The mixture A₂B₂C in a three-dimensional trap, with Gaussian forces

Two bosons A of mass 1, two bosons B of mass 4 and one particle C of mass 4 move in ℝ³, each with p²/2m + ½mx² (ħ = ω = 1). A pair at distance r has V = −4 exp(−r²/4) for AA, V = 8 exp(−r²/4) for AB, V = −2 exp(−r²/4) for AC, V = 0 for BB and V = −6 exp(−r²/4) for BC. E is the ground-state energy.

Bounds, including those on the pairs' levels, are rounded outwards (lower ones down, upper ones up). The gap and percentages come from the printed numbers.

The total mass is 2 + 8 + 4 = 14. Post's identity makes H − 3/2 a sum of pair terms ½wp² + ½kr² + V, with k = mm′/14 and w = (m + m′)²/(14mm′). Bazley's projection certifies their levels.
pair | number | k | w | √(wk) | first order | level ≥
AA | 1 | 1/14 | 2/7 | 0.14286 | 0.2143 − 2.1773 | −2.9117
AB | 4 | 2/7 | 25/56 | 0.3571 | 0.5357 + 5.3204 | 2.4807
AC | 2 | 2/7 | 25/56 | 0.3571 | 0.5357 − 1.3301 | −0.9432
BB | 1 | 8/7 | 2/7 | 0.5714 | 0.8571 + 0 | 0.8571
BC | 2 | 8/7 | 2/7 | 0.5714 | 0.8571 − 5.0283 | −4.4160
So E ≥ 1.5 − 2.9117 + 4 × 2.4807 − 2 × 0.9432 + 0.8571 − 2 × 4.4160 = −1.3502.

The internal kinetic energy of A₂ and B₂ can be reshared, since any normalized mix of pᵢ − P/N, pⱼ − P′/N′ and two species' relative momentum is conjugate to r, with P and P′ their total momenta. A share s from N bosons of total mass M gives like pairs w = 4s/M, and n unlike pairs √w = Σ√(s(N − 1)²/Mn) + √((M + M′)²/14MM′n). A gives 0.647 (was 1/7) to AA, 0.087 (was 4/7) to AB and 0.266 (was 2/7) to AC; B gives 0.051 (was 1/7) to AB, 0.367 (was 4/7) to BB and 0.582 (was 2/7) to BC (0.72 s to optimize).
pair | w, rounded down | √(wk) | first order | level ≥
AA | 0.647 × 2 ≥ 1.2940 | 0.3040 | 0.4560 − 1.3489 | −1.8465
AB | [√(0.087 × 1/8) + √(0.051 × 1/32) + √(25/224)]² ≥ 0.22875 | 0.25565 | 0.3835 + 5.9099 | 2.3684
AC | [√(0.266 × 1/4) + √(9/56)]² ≥ 0.43397 | 0.3521 | 0.5282 − 1.3368 | −0.9570
BB | 0.367 × 1/2 ≥ 0.18350 | 0.45795 | 0.6869 + 0 | 0.6869
BC | [√(0.582 × 1/16) + √(9/56)]² ≥ 0.35000 | 0.63246 | 0.9487 − 4.9401 | −4.2524
Now E ≥ 1.5 − 1.8465 + 4 × 2.3684 − 2 × 0.9570 + 0.6869 − 2 × 4.2524 = −0.6048.

From above take exp(−½Σar²), with a = 0.66 for AA, −0.072 for AB, 0.28 for AC, 1.4 for BB and 2.1 for BC. A pair has ⟨r²⟩ = (3/2)R and ⟨exp(−r²/4)⟩ = (1 + R/4)^(−3/2), where R is its resistance in a network of conductances a. Modes within A have stiffness 2 × 0.66 − 2 × 0.072 + 1 × 0.28 = 1.456 and within B have stiffness −2 × 0.072 + 2 × 1.4 + 1 × 2.1 = 4.756. Energies are rounded up.
pair | R | (3/4)a(1/m + 1/m′) | (3/4)kR | ⟨V⟩ | all such pairs
AA | 2/1.456 ≈ 1.3736 | 0.9900 | 0.0736 | −2.5689 | −1.5053
AB | (1/2)/1.456 + (1/2)/4.756 + 1/0.20612 ≈ 5.3001 | −0.0675 | 1.1358 | 2.2566 | 13.2996
AC | (1/2)/1.456 + 1/0.250798 ≈ 4.3307 | 0.2625 | 0.9281 | −0.6654 | 1.0504
BB | 2/4.756 ≈ 0.4205 | 0.5250 | 0.3605 | 0 | 0.8855
BC | (1/2)/4.756 + 1/3.6071 ≈ 0.38236 | 0.7875 | 0.3278 | −5.2321 | −8.2336
With the centre of mass, E ≤ 6.9966.

So −0.6048 ≤ E ≤ 6.9966. The gap 7.6014 is 32% of the trial state's Σ|⟨V⟩| = 23.4, and resharing closed 9% of Post's. Gaussians of the unrounded widths overshoot the reshared levels by totals of 0.0577 for AA, 4.2255 for AB, 2.5897 for AC, 0.0009 for BB and 0.0692 for BC, leaving 0.6584 for the trial state's extra kinetic energy and rounding. Attraction wins, as E is below the free 7.5. Without the trap this state has internal energy −1.992 or less, so some of the atoms bind by themselves.

Changing only AB gives:
V for AB | A's share to AB | Post | reshared | upper
−8 exp(−r²/4) | 0.64 | −35.369 | −34.849 | −34.711
4 exp(−r²/4) | 0.065 | −3.175 | −2.356 | 1.454
16 exp(−r²/4) | 0.108 | 0.438 | 1.128 | 13.972